Sturm sequences for 14 bosons that pair into molecules

Atoms a and molecules b are bosons with a†a + 2b†b = 14, and H = Ub†²b² + δb†b + g(b†a² + h.c.). Enclose the two lowest levels E₀ and E₁ for
  (a) U = 3, δ = 8, g = 1
  (b) U = 2, δ = −6, g = 1
  (c) U = 2, δ = 4, g = 1
  (d) U = −2, δ = −6, g = 1

Bounds are rounded outwards (lower ones down, upper ones up), and square roots are rounded up. Percentages come from the rounded numbers as printed, and are rounded up.

(a) In the states with k molecules, for k = 0 to 7, H is tridiagonal, and the squared element from k to k + 1 is cₖ = g²(k + 1)(14 − 2k)(13 − 2k). The diagonal is d = (0, 8, 22, 42, 68, 100, 138, 182), and c = (182, 264, 270, 224, 150, 72, 14). With √c ≤ (13.5, 16.3, 16.5, 15, 12.3, 8.5, 3.8), Gershgorin gives E₀ ≥ −21.8. Gaussian elimination writes H − E as a sum of squares, weighted by the pivots q₀ = d₀ − E and qₖ₊₁ = dₖ₊₁ − E − cₖ/qₖ. By Sylvester's law of inertia, as many are negative as there are levels below E. They are exact fractions, shown rounded:
E | pivots (rounded) | levels below E
−13.8 | 13.80, 8.61, 5.14, 3.31, 14.09, 103.15, 151.10, 195.71 | 0
−13.7 | 13.70, 8.42, 4.33, −6.67, 115.26, 112.40, 151.06, 195.61 | 1
5.8 | −5.80, 33.58, 8.34, 3.82, 3.53, 51.75, 130.81, 176.09 | 1
5.9 | −5.90, 32.95, 8.09, 2.71, −20.43, 101.44, 131.39, 175.99 | 2
So −13.8 < E₀ < −13.7 and 5.8 < E₁ < 5.9. E₁ − E₀ is 19.6 to within 0.6%.

(b) The diagonal is d = (0, −6, −8, −6, 0, 10, 24, 42), and c = (182, 264, 270, 224, 150, 72, 14). With √c ≤ (13.5, 16.3, 16.5, 15, 12.3, 8.5, 3.8), Gershgorin gives E₀ ≥ −40.8.
E | pivots (rounded) | levels below E
−33.5 | 33.50, 22.07, 13.54, 7.55, 3.85, 4.51, 41.52, 75.16 | 0
−33.4 | 33.40, 21.95, 13.37, 7.21, 2.33, −20.89, 60.85, 75.17 | 1
−18.9 | 18.90, 3.27, −69.82, 16.77, 5.54, 1.83, 3.46, 56.85 | 1
−18.8 | 18.80, 3.12, −73.84, 16.46, 5.19, −0.11, 695.66, 60.78 | 2
So −33.5 < E₀ < −33.4 and −18.9 < E₁ < −18.8. E₁ − E₀ is 14.6 to within 0.7%.

(c) The diagonal is d = (0, 4, 12, 24, 40, 60, 84, 112), and c = (182, 264, 270, 224, 150, 72, 14). With √c ≤ (13.5, 16.3, 16.5, 15, 12.3, 8.5, 3.8), Gershgorin gives E₀ ≥ −25.8.
E | pivots (rounded) | levels below E
−17.9 | 17.90, 11.73, 7.40, 5.40, 16.45, 68.78, 100.85, 129.76 | 0
−17.8 | 17.80, 11.58, 6.99, 3.19, −12.45, 89.85, 101.00, 129.66 | 1
−0.9 | 0.90, −197.32, 14.24, 5.94, 3.17, 13.55, 79.58, 112.72 | 1
−0.8 | 0.80, −222.70, 13.99, 5.49, 0.03, −4954.95, 84.81, 112.63 | 2
So −17.9 < E₀ < −17.8 and −0.9 < E₁ < −0.8. E₁ − E₀ is 17 to within 0.6%.

(d) The diagonal is d = (0, −6, −16, −30, −48, −70, −96, −126), and c = (182, 264, 270, 224, 150, 72, 14). With √c ≤ (13.5, 16.3, 16.5, 15, 12.3, 8.5, 3.8), Gershgorin gives E₀ ≥ −129.8.
E | pivots (rounded) | levels below E
−127 | 127.00, 119.57, 108.79, 94.52, 76.63, 55.04, 29.69, 0.53 | 0
−126 | 126.00, 118.56, 107.77, 93.49, 75.60, 54.02, 28.67, −0.49 | 1
−99 | 99.00, 91.16, 80.10, 65.63, 47.59, 25.85, 0.21, −92.28 | 1
−98 | 98.00, 90.14, 79.07, 64.59, 46.53, 24.78, −0.91, −12.55 | 2
So −127 < E₀ < −126 and −99 < E₁ < −98. E₁ − E₀ is 28 to within 3.6%.